First hole band in a continuum model of alternately twisted trilayer MoS₂ at 1.5°, with a 20 meV bias

Take a moiré period of 12.1 nm and a mass of 0.55 mₑ, rounded so that a wave p = (h, j), in reciprocal vectors 60° apart, costs 25|p|² = 25(h² + hj + j²) meV. Summing over g = (1, 0), (−1, 1), (0, −1), and with illustrative couplings, one valley's holes see −30 Σ cos(g·r + 75°) + 10 in layer 1, −60 Σ cos(g·r − 75°) in layer 2 and −30 Σ cos(g·r + 75°) − 10 in layer 3. Tunnelling out of layer 2 multiplies by −18 Σ exp(iq·r), over q = (−1/3, −1/3), (2/3, −1/3), (−1/3, 2/3). Bloch vector k has p = k + G + K in layers 1 and 3 and k + G − K in layer 2, with K = (1/3, 1/3). G is any reciprocal vector. With bands E₁(k) ≤ E₂(k) ≤ …, bound the first one's width W and the gap Δ = min E₂ − max E₁, and test whether the band is topological.

Bounds not marked as approximate are rounded outwards (lower ones down, upper ones up), scaled squared distances up and margins down. Percentages and bounds on W and Δ come from the printed numbers.

The potential is at least −127.3 and the tunnelling at most 76.4 in norm, so H ≥ 25|p|² − 203.7. Using that on the waves beyond a cutoff, in the Schur complement, gives a lower matrix to set against Ritz's. At Γ and ±K, combine each wave with its turns by 120°, which takes (1, 0) to (−1, 1), and by 240°, weighted by 1, ωᵐ and ω²ᵐ, with ω = exp(2πi/3). H conserves this rotation index m, and the waves with |p|² ≤ 1/3 give these small matrices:

k | m | layer: diagonal entry | size of coupling | lowest level ≤ | with more waves
Γ | 0 | 1: 25/3 + 10 − 30 cos 75° ≈ 10.569; 2: 25/3 − 60 cos 75° ≈ −7.196; 3: 25/3 − 10 − 30 cos 75° ≈ −9.431 | 36, 36 | −55.20 | [−77.01, −77.00]
Γ | 1 | 1: 25/3 + 10 − 30 cos 195° ≈ 47.31; 2: 25/3 − 60 cos 195° ≈ 66.29; 3: 25/3 − 10 − 30 cos 195° ≈ 27.31 | 18, 18 | 18.46 | [−50.66, −50.65]
Γ | 2 | 1: 25/3 + 10 − 30 cos 315° ≈ −2.88; 2: 25/3 − 60 cos 315° ≈ −34.09; 3: 25/3 − 10 − 30 cos 315° ≈ −22.88 | 18, 18 | −51.87 | [−78.05, −78.04]
K | 0 | 1: 25/3 + 10 − 30 cos 75° ≈ 10.57; 2: 0; 3: 25/3 − 10 − 30 cos 75° ≈ −9.43 | 18√3, 18√3 | −44.91 | [−80.85, −80.84]
K | 1 | 1: 25/3 + 10 − 30 cos 315° ≈ −2.8799; 3: 25/3 − 10 − 30 cos 315° ≈ −22.8799 | 0 | −22.87 | [−49.46, −49.45]
K | 2 | 1: 25/3 + 10 − 30 cos 195° ≈ 47.311; 3: 25/3 − 10 − 30 cos 195° ≈ 27.311 | 0 | 27.32 | [−50.13, −50.12]
−K | 0 | 1: 10; 2: 25/3 − 60 cos 75° ≈ −7.196; 3: −10 | 18√3, 18√3 | −48.78 | [−77.22, −77.21]
−K | 1 | 2: 25/3 − 60 cos 315° ≈ −34.09 | – | −34.09 | [−78.00, −77.99]
−K | 2 | 2: 25/3 − 60 cos 195° ≈ 66.29 | – | 66.29 | [−49.63, −49.62]

In the whole zone |k| ≤ 1/√3, and one lower matrix serves for all levels below −71 if the omitted waves lie higher:

waves | omitted waves at least | upper − lower for E₁ and E₂ at the corners
36 | 25(√(13/3) − 1/√3)² − 203.7 ≈ −147 | no bound
63 | 25(√(19/3) − 1/√3)² − 203.7 ≈ −110 | no bound
108 | 25(√(31/3) − 1/√3)² − 203.7 ≈ −30 | up to about 1.1
162 | 25(√(49/3) − 1/√3)² − 203.7 ≈ 96 | up to about 0.012
270 | 25(√(76/3) − 1/√3)² − 203.7 ≈ 293 | up to about 3.5×10⁻⁵

The rotations and a mirror with complex conjugation leave 1/6 of the zone, a triangle with corners Γ = (0, 0), K′ = (2/3, −1/3) and K = (1/3, 1/3) (K′ is equivalent to −K). Cut it into cells, and let μ ≤ E₁ be the lower matrix's least eigenvalue. For any point c, μ − 25|k − c|² is concave in k, so its least value at the corners bounds the whole cell. With rounded entries, four triangles give E₁ ≥ −81.62:

corners | μ there | c | 25 × squared distance to c | least difference
Γ, (1/3, −1/6), (1/6, 1/6) | −78.05, −78.85, −79.88 | (0.21, 0.08) | 1.69, 1.15, 0.15 | −80.03
(1/6, 1/6), (1/3, −1/6), K | −79.88, −78.85, −80.85 | (0.33, 0.16) | 0.65, 2.65, 0.77 | −81.62
(1/3, −1/6), (1/2, 0), K | −78.85, −79.89, −80.85 | (0.33, 0.16) | 2.65, 0.69, 0.77 | −81.62
(1/3, −1/6), K′, (1/2, 0) | −78.85, −78.00, −79.89 | (0.46, −0.04) | 1.21, 1.71, 0.12 | −80.06

From above, freeze each cell's lowest state at its centre. Its energy is convex in k, so the corners prove E₁ ≤ −77.13:

corners | frozen state's energy there
Γ, (1/3, −1/6), (1/6, 1/6) | −77.18, −78.14, −79.09
(1/6, 1/6), (1/3, −1/6), K | −79.74, −77.13, −79.90
(1/3, −1/6), (1/2, 0), K | −77.14, −79.75, −79.89
(1/3, −1/6), K′, (1/2, 0) | −78.15, −77.19, −79.11

E₂ is bounded from below like E₁, after adding to the lower matrix a large multiple of the projector on the centre's lowest state, which has rank one. Conversely, E₁ ≤ −80.84292 at K, E₁ ≥ −77.99303 at −K and E₂ ≤ −77.21584 at K′, so Δ ≤ 0.77719 and W ≥ 2.84989. The slack is the distance to that, as a share of it. Now bisect the worst cell repeatedly, each half keeping its parent's bound if that is better. Here the corner values and distances aren't rounded.

triangles, at most | min E₁ ≥ | max E₁ ≤ | min E₂ ≥ | W ≤ | slack | time
4 | −81.57 | −77.13 | −77.61 | 4.44 | 56% | 2.0 s
16 | −80.85 | −77.86 | −77.22 | 2.99 | 4.9% | 8.7 s
64 | −80.84293 | −77.99300 | −77.21803 | 2.84993 | 0.0014% | 23 s

So 2.84989 ≤ W ≤ 2.84993 and 0.77497 ≤ Δ ≤ 0.77719 meV. The band is isolated, with Δ/W ≥ 0.27, and has m = 2, 0 and 1 at Γ, K and −K. Up to sign, their sum is the Chern number modulo 3, so that is a multiple of 3, perhaps zero.

As the phase varies from its 75°, these are the lowest state's m and the least margin by which it lies below the next:

phase | Γ | K | −K
10° | 0, by 59 | 0, by 59 | 0, by 59
40° | 0, by 51 | 0, by 51 | 0, by 51
70° | 0, by 14 | 0, by 17 | 0, by 14
100° | 2, by 50 | 0, by 51 | 1, by 48
130° | 2, by 53 | 0, by 53 | 1, by 52
160° | 2, by 36 | 0, by 37 | 1, by 33

So bands 1 and 2 touch at Γ and −K between 70 and 100°.